The Jordan–Wigner solution of an XY model with three-spin terms on a pentagon

Each site has a spin ½ with Pauli matrices X, Y, Z, and a string is a product of these. Enclose the lowest eigenvalue E₀ of
  (a) H = −X₁X₂ − X₂X₃ − X₃X₄ − X₄X₅ − X₁X₅ + Y₁Y₂ + Y₂Y₃ + Y₃Y₄ + Y₄Y₅ + Y₁Y₅ + X₁Z₂X₃ + X₂Z₃X₄ + X₃Z₄X₅ + X₁X₄Z₅ + Z₁X₂X₅
  (b) H = −X₁X₂ − X₂X₃ − X₃X₄ − X₄X₅ − X₁X₅ + 2Y₁Y₂ + 2Y₂Y₃ + 2Y₃Y₄ + 2Y₄Y₅ + 2Y₁Y₅ + X₁Z₂X₃ + X₂Z₃X₄ + X₃Z₄X₅ + X₁X₄Z₅ + Z₁X₂X₅

Bounds, including intermediate ones, are rounded outwards (lower ones down, upper ones up). Percentages come from the rounded numbers as printed.

(a) Let aⱼ = Z₁⋯Zⱼ₋₁Xⱼ and bⱼ = Z₁⋯Zⱼ₋₁Yⱼ, which all anticommute and square to 1. The parity Π = Z₁Z₂Z₃Z₄Z₅ commutes with H. Then X₁X₂ = ia₂b₁, X₂X₃ = ia₃b₂, X₃X₄ = ia₄b₃, X₄X₅ = ia₅b₄, X₁X₅ = −ia₁b₅Π, Y₁Y₂ = ia₁b₂, Y₂Y₃ = ia₂b₃, Y₃Y₄ = ia₃b₄, Y₄Y₅ = ia₄b₅, Y₁Y₅ = −ia₅b₁Π, X₁Z₂X₃ = ia₃b₁, X₂Z₃X₄ = ia₄b₂, X₃Z₄X₅ = ia₅b₃, X₁X₄Z₅ = −ia₁b₄Π, Z₁X₂X₅ = −ia₂b₅Π. So H = Σ Mⱼₖ iaⱼbₖ in each sector. Rotating the a's and the b's separately makes M diagonal, so the levels are Σ ±ε over its singular values ε. The level −Σε has Π = sign det M, and each change of a sign flips Π.

For Π = 1, M = [[0, 1, 0, −1, 1], [−1, 0, 1, 0, −1], [1, −1, 0, 1, 0], [0, 1, −1, 0, 1], [−1, 0, 1, −1, 0]] and MMᵀ = [[3, −1, −2, 2, 1], [−1, 3, −1, −2, 2], [−2, −1, 3, −1, −2], [2, −2, −1, 3, −1], [1, 2, −2, −1, 3]], with characteristic polynomial x⁵ − 15x⁴ + 65x³ − 65x² + 15x − 1 = (x − 1)(x² − 7x + 1)². Its roots x = ε² give
  ε² = 1, so ε = 1
  ε² = 7/2 − 3√5/2, so 0.381 < ε < 0.382, twice
  ε² = 7/2 + 3√5/2, so 2.618 < ε < 2.619, twice
As det M = 1, no mode need be excited. The lowest level is at least −0.382 − 0.382 − 1 − 2.619 − 2.619 = −7.002 and at most −6.998.

For Π = −1, M = [[0, 1, 0, 1, −1], [−1, 0, 1, 0, 1], [1, −1, 0, 1, 0], [0, 1, −1, 0, 1], [1, 0, 1, −1, 0]] and MMᵀ = [[3, −1, 0, 0, −1], [−1, 3, −1, 0, 0], [0, −1, 3, −1, 0], [0, 0, −1, 3, −1], [−1, 0, 0, −1, 3]], with characteristic polynomial x⁵ − 15x⁴ + 85x³ − 225x² + 275x − 121 = (x − 1)(x² − 7x + 11)². Its roots x = ε² give
  ε² = 1, so ε = 1
  ε² = 7/2 − √5/2, so 1.543 < ε < 1.544, twice
  ε² = 7/2 + √5/2, so 2.148 < ε < 2.149, twice
As det M = 11, the lowest mode must be excited. The lowest level is at least −1.544 − 1.544 − 2.149 − 2.149 + 1 = −6.386 and at most −6.382.

So −7.002 ≤ E₀ ≤ −6.998, and the ground state has Π = 1. The term-by-term bound, −15, is 114% deeper than this lower bound.

(b) For Π = 1, M = [[0, 2, 0, −1, 1], [−1, 0, 2, 0, −1], [1, −1, 0, 2, 0], [0, 1, −1, 0, 2], [−2, 0, 1, −1, 0]] and MMᵀ = [[6, −1, −4, 4, 1], [−1, 6, −1, −4, 4], [−4, −1, 6, −1, −4], [4, −4, −1, 6, −1], [1, 4, −4, −1, 6]], with characteristic polynomial x⁵ − 30x⁴ + 275x³ − 750x² + 625x = x(x² − 15x + 25)². Its roots x = ε² give
  ε² = 0, so ε = 0
  ε² = 15/2 − 5√5/2, so 1.381 < ε < 1.382, twice
  ε² = 15/2 + 5√5/2, so 3.618 < ε < 3.619, twice
As det M = 0, a zero mode fixes the parity at no cost. The lowest level is at least −1.382 − 1.382 − 3.619 − 3.619 = −10.002 and at most −9.998.

For Π = −1, M = [[0, 2, 0, 1, −1], [−1, 0, 2, 0, 1], [1, −1, 0, 2, 0], [0, 1, −1, 0, 2], [2, 0, 1, −1, 0]] and MMᵀ = [[6, −1, 0, 0, −1], [−1, 6, −1, 0, 0], [0, −1, 6, −1, 0], [0, 0, −1, 6, −1], [−1, 0, 0, −1, 6]], with characteristic polynomial x⁵ − 30x⁴ + 355x³ − 2070x² + 5945x − 6724 = (x − 4)(x² − 13x + 41)². Its roots x = ε² give
  ε² = 4, so ε = 2
  ε² = 13/2 − √5/2, so 2.319 < ε < 2.32, twice
  ε² = 13/2 + √5/2, so 2.76 < ε < 2.761, twice
As det M = 82, the lowest mode must be excited. The lowest level is at least −2.32 − 2.32 − 2.761 − 2.761 + 2 = −8.162 and at most −8.158.

So −10.002 ≤ E₀ ≤ −9.998, and the ground state has Π = 1. The term-by-term bound, −20, is 100% deeper than this lower bound.